Local energies for atoms coupled to cavities on a strip of three triangles

The bonds ⟨ij⟩ are 1–2, 1–3, 2–3, 2–4, 3–4, 3–5, 4–5. N bosonic excitations hop by −Σ t(bᵢ†bⱼ + bⱼ†bᵢ). On sites 1 and 5 a two-level atom holds at most one, at energy δ, and elsewhere a cavity holds any number, at energy 0. Enclose the lowest eigenvalue E₀ for
  (a) N = 2; t = 3; δ = 1
  (b) N = 2; t = 2; δ = 1
  (c) N = 2; t = 1; δ = 4

Bounds are rounded outwards (lower ones down, upper ones up). Percentages come from the rounded numbers as printed.

(a) Use the symmetric wavefunction ψ of the N positions, labelled by the sites' occupations. A hop from a site with n bosons then carries a factor n. No off-diagonal element is positive, so by Perron–Frobenius some ground state is nonnegative and has every symmetry. Up to the site permutation (1 5)(2 4), the amplitudes (with their weights) are ψ₁ on 11000 (4), ψ₂ on 10100 (4), ψ₃ on 10010 (4), ψ₄ on 10001 (2), ψ₅ on 02000 (2), ψ₆ on 01100 (4), ψ₇ on 01010 (2), ψ₈ on 00200 (1). The weight w counts the configurations that share an amplitude, times N!/Π nᵢ!. H is symmetric for the squared norm Σ wψ², and ⟨H⟩ = Σ wψ(Hψ)/Σ wψ². On the amplitudes, H acts as
  (Hψ)₁ = ψ₁ − 3ψ₂ − 3ψ₃ − 3ψ₅ − 3ψ₆
  (Hψ)₂ = −3ψ₁ + ψ₂ − 3ψ₃ − 3ψ₄ − 3ψ₆ − 3ψ₈
  (Hψ)₃ = −3ψ₁ − 3ψ₂ + ψ₃ − 3ψ₄ − 3ψ₆ − 3ψ₇
  (Hψ)₄ = −6ψ₂ − 6ψ₃ + 2ψ₄
  (Hψ)₅ = −6ψ₁ − 6ψ₆ − 6ψ₇
  (Hψ)₆ = −3ψ₁ − 3ψ₂ − 3ψ₃ − 3ψ₅ − 3ψ₆ − 3ψ₇ − 3ψ₈
  (Hψ)₇ = −6ψ₃ − 6ψ₅ − 6ψ₆
  (Hψ)₈ = −12ψ₂ − 12ψ₆
The row sums are −11, −14, −14, −10, −18, −21, −18, −24, so E₀ ≥ −24 (Gershgorin).

For any positive ψ, the lowest level is a weighted average of the entry-by-entry ratios Hψ/ψ, as the overlap of ψ with that nonnegative ground state shows. So the least ratio is a lower bound (Barta), while ⟨H⟩ is an upper bound. ψ = (3, 3, 3, 2, 4, 5, 4, 6) gives Hψ = (−42, −54, −48, −32, −72, −84, −72, −96), with ratios −14, −18, −16, −16, −18, −16.8, −18, −16. The least gives E₀ ≥ −18, and ⟨H⟩ = (−504 − 648 − 576 − 128 − 576 − 1680 − 576 − 576)/(36 + 36 + 36 + 8 + 32 + 100 + 32 + 36) = −1316/79 ≤ −16.6582.

ψ = (9, 11, 10, 7, 15, 17, 15, 20) gives Hψ = (−150, −178, −167, −112, −246, −291, −252, −336), with ratios of about −16.67, −16.18, −16.7, −16, −16.4, −17.12, −16.8, −16.8. The least gives E₀ ≥ −291/17 ≥ −17.1177, and ⟨H⟩ = (−5400 − 7832 − 6680 − 1568 − 7380 − 19788 − 7560 − 6720)/(324 + 484 + 400 + 98 + 450 + 1156 + 450 + 400) = −184/11 ≤ −16.7272.

Hence −17.1177 ≤ E₀ ≤ −16.7272, a gap of 2.3% of the trial energy's depth below the best unsymmetrized configuration (at 0). Numerically (uncertified) E₀ ≈ −16.7339, so the lower bound has 98% of the slack.

(b) Now
  (Hψ)₁ = ψ₁ − 2ψ₂ − 2ψ₃ − 2ψ₅ − 2ψ₆
  (Hψ)₂ = −2ψ₁ + ψ₂ − 2ψ₃ − 2ψ₄ − 2ψ₆ − 2ψ₈
  (Hψ)₃ = −2ψ₁ − 2ψ₂ + ψ₃ − 2ψ₄ − 2ψ₆ − 2ψ₇
  (Hψ)₄ = −4ψ₂ − 4ψ₃ + 2ψ₄
  (Hψ)₅ = −4ψ₁ − 4ψ₆ − 4ψ₇
  (Hψ)₆ = −2ψ₁ − 2ψ₂ − 2ψ₃ − 2ψ₅ − 2ψ₆ − 2ψ₇ − 2ψ₈
  (Hψ)₇ = −4ψ₃ − 4ψ₅ − 4ψ₆
  (Hψ)₈ = −8ψ₂ − 8ψ₆
The row sums are −7, −9, −9, −6, −12, −14, −12, −16, so E₀ ≥ −16.

ψ = (3, 3, 3, 2, 4, 5, 4, 6) gives Hψ = (−27, −35, −31, −20, −48, −56, −48, −64), with ratios of about −9, −11.67, −10.33, −10, −12, −11.2, −12, −10.67. The least gives E₀ ≥ −12, and ⟨H⟩ = (−324 − 420 − 372 − 80 − 384 − 1120 − 384 − 384)/(36 + 36 + 36 + 8 + 32 + 100 + 32 + 36) = −867/79 ≤ −10.9746.

ψ = (8, 10, 9, 6, 14, 16, 14, 19) gives Hψ = (−90, −106, −99, −64, −152, −180, −156, −208), with ratios of about −11.25, −10.6, −11, −10.67, −10.86, −11.25, −11.14, −10.95. The least gives E₀ ≥ −45/4 = −11.25, and ⟨H⟩ = (−2880 − 4240 − 3564 − 768 − 4256 − 11520 − 4368 − 3952)/(256 + 400 + 324 + 72 + 392 + 1024 + 392 + 361) ≤ −11.0363.

Hence −11.25 ≤ E₀ ≤ −11.0363, a gap of 1.9% of the trial energy's depth below the best unsymmetrized configuration (at 0). Numerically E₀ ≈ −11.0407, so the lower bound has 98% of the slack.

(c) Now
  (Hψ)₁ = 4ψ₁ − ψ₂ − ψ₃ − ψ₅ − ψ₆
  (Hψ)₂ = −ψ₁ + 4ψ₂ − ψ₃ − ψ₄ − ψ₆ − ψ₈
  (Hψ)₃ = −ψ₁ − ψ₂ + 4ψ₃ − ψ₄ − ψ₆ − ψ₇
  (Hψ)₄ = −2ψ₂ − 2ψ₃ + 8ψ₄
  (Hψ)₅ = −2ψ₁ − 2ψ₆ − 2ψ₇
  (Hψ)₆ = −ψ₁ − ψ₂ − ψ₃ − ψ₅ − ψ₆ − ψ₇ − ψ₈
  (Hψ)₇ = −2ψ₃ − 2ψ₅ − 2ψ₆
  (Hψ)₈ = −4ψ₂ − 4ψ₆
The row sums are 0, −1, −1, 4, −6, −7, −6, −8, so E₀ ≥ −8.

ψ = (1, 1, 1, 1, 3, 3, 3, 3) gives Hψ = (−4, −5, −5, 4, −14, −15, −14, −16), with ratios of about −4, −5, −5, 4, −4.67, −5, −4.67, −5.33. The least gives E₀ ≥ −16/3 ≥ −5.3334, and ⟨H⟩ = (−16 − 20 − 20 + 8 − 84 − 180 − 84 − 48)/(4 + 4 + 4 + 2 + 18 + 36 + 18 + 9) = −444/95 ≤ −4.6736.

ψ = (4, 4, 4, 2, 11, 12, 11, 13) gives Hψ = (−15, −19, −17, 0, −54, −59, −54, −64), with ratios of about −3.75, −4.75, −4.25, 0, −4.91, −4.92, −4.91, −4.92. The least gives E₀ ≥ −64/13 ≥ −4.9231, and ⟨H⟩ = (−240 − 304 − 272 − 1188 − 2832 − 1188 − 832)/(64 + 64 + 64 + 8 + 242 + 576 + 242 + 169) = −6856/1429 ≤ −4.7977.

Hence −4.9231 ≤ E₀ ≤ −4.7977, a gap of 2.6% of the trial energy's depth below the best unsymmetrized configuration (at 0). Numerically E₀ ≈ −4.8192, so the lower bound has 83% of the slack.